Error bounds on the dipole moment μ_z of ScO₂⁻

ScO₂⁻ lies in the yz plane, with z pointing from Sc along the bisector of its two equal bonds. It has Sc–O = 1.79 Å and ∠OScO = 127°. Ĥ is the Coulomb Hamiltonian of 16 electrons (22 more are frozen) in 11 orbitals: 7a₁² 4b₂² 8a₁² 5b₂² 1a₂² 9a₁² 3b₁² 6b₂² of Hartree–Fock (RHF) in def2-TZVP, and the lowest 3 of the 6 virtual combinations closest to the MINAO space. Its rounded integrals define a finite-basis problem, not the continuum one. Energies are in mEh, with totals counted from E(RHF) = −909.550 Eh. The Fock levels are 7a₁ −884 (85% on O), 4b₂ −853 (89% on O), 8a₁ −207 (87% on O), 5b₂ −182 (81% on O), 1a₂ −166 (80% on O), 9a₁ −149 (93% on O), 3b₁ −147 (95% on O), 6b₂ −134 (98% on O), 10a₁ 233 (97% on Sc), 4b₁ 402 (95% on Sc) and 11a₁ 405 (95% on Sc). Percentages are uncertified weights of orbitals on sets of like atoms and, below, of vectors in excitations i → a of the RHF determinant (only the largest are listed).

ψ is the lowest of 2361 ¹A₁ states (in C₂v), and A is the dipole moment μ_z, Σqz over all charges q, about the centre of nuclear charge (in D). Operators are projected on these states. Enclose ⟨A⟩ in ψ from the means E, a and standard deviations σ, Δ of Ĥ, A in trial states φ: Ritz vectors in the Hartree–Fock determinant's Krylov spaces. A sharp floor under the second level may be used. Bounds are rounded outwards. Widths are taken from the printed bounds; other table entries, intermediate steps and diagnostics use unrounded values.

As an exception, ratios quoted in the text come from the printed numbers. Bounds on sin θ are rounded up, and the worst-case cos θ down.

The one-electron matrix of A has the rounded eigenvalues −3.78, −3.74, −2.07, −1.97, −1.55, −1.41, −0.44, −0.02, 1.61, 1.64, 2.69, and the frozen electrons add 20.84. Filling the unrounded ones from either end with 8 pairs gives A₋ = −9.2 ≤ A ≤ A₊ = 22. Shell by shell, RHF gives 20.843 (frozen electrons) − 2×1.870 (7a₁) − 2×1.814 (4b₂) − 2×1.890 (8a₁) − 2×1.478 (5b₂) − 2×1.550 (1a₂) − 2×2.001 (9a₁) − 2×1.970 (3b₁) − 2×1.879 (6b₂) ≈ −8.06. The determinant's Δ² = 2×0.908² (9a₁ → 10a₁) + 2×0.807² (8a₁ → 10a₁) + 2×0.384² (7a₁ → 11a₁) + 2×0.341² (8a₁ → 11a₁) + 2×0.181² (7a₁ → 10a₁) + 2×0.137² (9a₁ → 11a₁) + … ≈ 1.90², and its σ² = 59.8² is 22% 9a₁ 3b₁ → 4b₁ 11a₁, 9.9% 5b₂ 1a₂ → 4b₁ 11a₁ and 9.1% 9a₁² → 11a₁². The second ¹A₁ level (96% 9a₁ → 10a₁), rounded down, is β = 148. A verified Cholesky factorization of Ĥ − β plus a rank-one term proves that only ψ lies below it (this step needs the whole matrix, and is not timed below).

Write ψ = φ cos θ + χ sin θ, with χ ⊥ φ. Any admixture of levels above β adds to the spread of φ's energy, so (Temple, Eckart) tan θ ≤ σ/(β − E), which for Krylov 2 is 28.38/(148 + 2.8): at worst, sin θ = 0.1850 and cos θ = 0.9827. If B ⪰ 0 has mean b in φ, Cauchy–Schwarz gives ⟨B⟩ ≥ ⟨ψ|B|φ⟩²/b ≥ (b cos θ − Δ sin θ)²/b for a positive bracket (Weinhold). Here a = −8.05 and Δ = 1.920. For B = A + 9.2 the bracket is 1.15×0.9827 − 1.920×0.1850 = 0.77, so ⟨A⟩ ≥ −9.2 + 0.77²/1.15 ≈ −8.7. For B = 22 − A the bracket is 30.05×0.9827 − 1.920×0.1850 = 29.17, so ⟨A⟩ ≤ 22 − 29.17²/30.05 ≈ −6.3.

The same steps for each trial state, with the milliseconds taken to find it, give:
φ | dimension | ms | E | σ | a | Δ | sin θ ≤ | lower | upper
RHF | 1 | <0.1 | 0.0 | 59.8 | −8.06 | 1.90 | 0.375 | −9.1 | −2.5
Krylov 2 | 2 | 8 | −2.8 | 28.4 | −8.05 | 1.92 | 0.185 | −8.7 | −6.3
Krylov 4 | 4 | 15 | −3.3 | 11.8 | −8.03 | 1.93 | 0.0779 | −8.33 | −7.55
Krylov 6 | 6 | 22 | −3.4 | 8.83 | −8.03 | 1.94 | 0.0583 | −8.25 | −7.70
Krylov 8 | 8 | 30 | −3.5 | 3.90 | −8.03 | 1.94 | 0.0258 | −8.13 | −7.91
Krylov 12 | 12 | 45 | −3.5 | 0.710 | −8.031 | 1.94 | 0.00469 | −8.050 | −8.012
Krylov 16 | 16 | 60 | −3.5 | 0.276 | −8.032 | 1.94 | 0.00183 | −8.040 | −8.025
Krylov 24 | 24 | 92 | −3.5 | 0.0415 | −8.0341 | 1.94 | 0.000275 | −8.0352 | −8.0330

The RHF value, −8.06227, is first excluded by Krylov 12, and Krylov 24 proves that correlation in this space raises ⟨A⟩ by 0.0270 to 0.0293 D. ⟨A⟩ is negative, as RHF is the first to prove. The width at Krylov 24 is 7.8% of 0.0281, the distance from RHF's −8.0623 to the uncertified true −8.0342.

Diagonalization (uncertified) gives E₀ = −3.47 and ⟨A⟩ = −8.03417, and locates the slack. For some of the trial states, the table compares the bound on sin θ that an exact E₀ would allow with the true value, and then shows what the error χ is made of and how much it changes ⟨A⟩:
φ | E − E₀ | Eckart's √((E − E₀)/(β − E₀)) | true sin θ | χ | unsigned cosine of χ and (A − a)φ | linear term, sin 2θ ⟨χ, Aφ⟩ | ⟨A⟩ − a
Krylov 2 | 0.71 | 0.069 | 0.038 | 62% singles | 0.027 | 0.0039 | 0.012
Krylov 4 | 0.17 | 0.034 | 0.022 | 89% singles | 0.024 | −0.0021 | 4.0×10⁻⁵
Krylov 6 | 0.046 | 0.018 | 0.0097 | 78% singles | 0.12 | −0.0046 | −0.0042
Krylov 8 | 0.0086 | 0.0076 | 0.0036 | 51% singles | 0.32 | −0.0045 | −0.0045
Krylov 12 | 0.00038 | 0.0016 | 0.0011 | 79% singles | 0.66 | −0.0029 | −0.0029

At Krylov 4, the bound on sin θ is 3.5 times the truth: it allows for an error only 151 above E₀, while the root-mean-square excitation is 531.

With Krylov 24's sin θ ≤ 0.000275, other observables are bounded too:
observable | range | RHF | a | Δ | lower | upper
electron repulsion, Σ1/r_ij over pairs of the 16 active electrons (in Eh) | [36.2, 44.6] | 44.1182 | 44.06894 | 0.858 | 44.06846 | 44.06942
kinetic energy, ½Σp² over the 16 active electrons (in Eh) | [31.5, 42.7] | 38.4557 | 38.4310 | 1.09 | 38.4304 | 38.4316

Varying Sc–O, with new orbitals, Krylov 24 gives:
Sc–O | β − E | σ | sin θ ≤ | range | a | Δ | lower | upper
1.60 Å | 159 | 0.0598 | 0.000377 | [−8.4, 20.6] | −7.1291 | 1.96 | −7.1306 | −7.1276
1.79 Å | 151 | 0.0415 | 0.000275 | [−9.2, 22] | −8.0341 | 1.94 | −8.0352 | −8.0330
2.00 Å | 127 | 0.0964 | 0.000758 | [−10, 23.3] | −8.8307 | 2.03 | −8.8338 | −8.8276
2.10 Å | 114 | 0.123 | 0.00108 | [−10.4, 23.8] | −9.1340 | 2.12 | −9.1386 | −9.1294

So ⟨A⟩ falls at each step from 1.60 Å to 2.10 Å.